A ground-state bootstrap for a spin-½ chain with XXX and Z terms

Each site n ∈ ℤ has a spin ½, with Pauli matrices Xₙ, Yₙ, Zₙ, and

H = Σₙ [XₙXₙ₊₁Xₙ₊₂ − 1.5 Zₙ].

Without a trial state, bound ⟨ZₙZₙ₊₂⟩ and the energy per site, e, in every translation-invariant ground state.

Bounds are rounded outwards (lower ones down, upper ones up). Widths and percentages come from the printed bounds.

A ground state is stationary and no local operator A can lower its energy, so ⟨[H, A]⟩ = 0 and ⟨A†[H, A]⟩ ≥ 0. Here

[H, Xₙ] = 2i(−1.5Yₙ),
[H, Yₙ] = 2i(1.5Xₙ + Xₙ₋₂Xₙ₋₁Zₙ + Xₙ₋₁ZₙXₙ₊₁ + ZₙXₙ₊₁Xₙ₊₂),
[H, Zₙ] = 2i(−Xₙ₋₂Xₙ₋₁Yₙ − Xₙ₋₁YₙXₙ₊₁ − YₙXₙ₊₁Xₙ₊₂).

A semidefinite program over locally translation-invariant density matrices on four spins gives only ⟨ZₙZₙ₊₂⟩ ≥ −1. Each line adds one equation, or the real part of one inequality, rescaled and with its strings translated to the origin. It was picked for its gain and brevity, from up to 12 violated ones tried at that step. Its value at the previous optimum and the program's new bound follow. Any last steps that gained almost nothing are left out.
- A = 2X₁ + iY₁: ⟨5Z₁ − 2X₁X₂X₃⟩ ≥ 4 (was 0.00), and now ⟨ZₙZₙ₊₂⟩ ≥ 0.265.

Starting afresh from ⟨ZₙZₙ₊₂⟩ ≤ 1:
- A = 2X₁ + iY₁: ⟨5Z₁ − 2X₁X₂X₃⟩ ≥ 4 (was 0.00), and still ⟨ZₙZₙ₊₂⟩ ≤ 1.
- A = X₁Y₂X₃: ⟨2Z₁ + 3X₁X₂X₃ − 3X₁Y₂Y₃ − 3Y₁Y₂X₃ + 2X₁Z₂X₄ + 2X₁Z₃X₄⟩ = 0 (was 1.75), and now ⟨ZₙZₙ₊₂⟩ ≤ 0.978.
- A = Y₁X₂ + iY₁Y₂: ⟨6Z₁ − 3Z₁Z₂ − 5X₁X₂X₃ + 2X₁X₂X₃Z₄⟩ ≥ 3 (was 2.09), and now ⟨ZₙZₙ₊₂⟩ ≤ 0.974.
- A = 2X₁ + iY₁ + iY₁Z₂: ⟨3Z₁ + 3Z₁Z₂ − 5X₁X₂X₃ − 2X₁X₂X₃Z₄⟩ ≥ 6 (was 4.80), and now ⟨ZₙZₙ₊₂⟩ ≤ 0.970.

Starting afresh from e ≤ 1.651:
- A = 2X₁X₂ + 2iY₁X₂ − Y₁Y₂: ⟨39Z₁ − 18Z₁Z₂ − 14X₁X₂X₃ + 4X₁X₂X₃Z₄⟩ ≥ 18 (was −55.48), and now e ≤ 0.037.
- A = 2X₁ + iY₁ + iY₁Z₂: ⟨3Z₁ + 3Z₁Z₂ − 5X₁X₂X₃ − 2X₁X₂X₃Z₄⟩ ≥ 6 (was −3.60), and now e ≤ −1.203.
- A = 2X₁ + iY₁: ⟨5Z₁ − 2X₁X₂X₃⟩ ≥ 4 (was 3.13), and now e ≤ −1.286.

The state may be averaged over complex conjugation and over the Pauli strings that commute with H, which settles many equations. With the remaining ones that fit the window (for single strings A within it), and the inequalities of all A on k adjacent spins, the bounds are as follows. Widths are those of e, relative to the estimate |e| ≈ 1.61753 from the trial state below.

spins | k | equations | ⟨ZₙZₙ₊₂⟩ | e | width / |e| | time
3 | 1 | 0 | 0.191 to 1 | −1.803 to −1.414 | 24% | 0.04 s
4 | 2 | 1 | 0.417 to 0.966 | −1.651 to −1.477 | 11% | 0.1 s
5 | 3 | 5 | 0.588 to 0.918 | −1.636 to −1.549 | 5.4% | 0.3 s
6 | 4 | 32 | 0.821 to 0.901 | −1.636 to −1.604 | 2.0% | 4 s

A matrix-product state of bond dimension 32 has ⟨ZₙZₙ₊₂⟩ = 0.8798 and proves e ≤ −1.61753. On six spins:

conditions | ⟨ZₙZₙ₊₂⟩
equations only | −0.786 to 1
equations, k = 1 | 0.339 to 0.915
equations, k = 2 | 0.507 to 0.909
equations, k = 3 | 0.693 to 0.903
equations, k = 4 | 0.821 to 0.901
e ≤ −1.61753 only | 0.693 to 0.935
equations, k = 4, e ≤ −1.61753 | 0.821 to 0.886

The interval from commutators, of width 0.080, is 3.0 times narrower than the one from the trial energy, of width 0.242. On six spins positivity alone gives e ≥ −1.636, and commutators add nothing to these digits. Without a trial state, the best bounds are 0.821 ≤ ⟨ZₙZₙ₊₂⟩ ≤ 0.901 and −1.636 ≤ e ≤ −1.604. They come from the first table's row for six spins. The programs' certificates are not printed.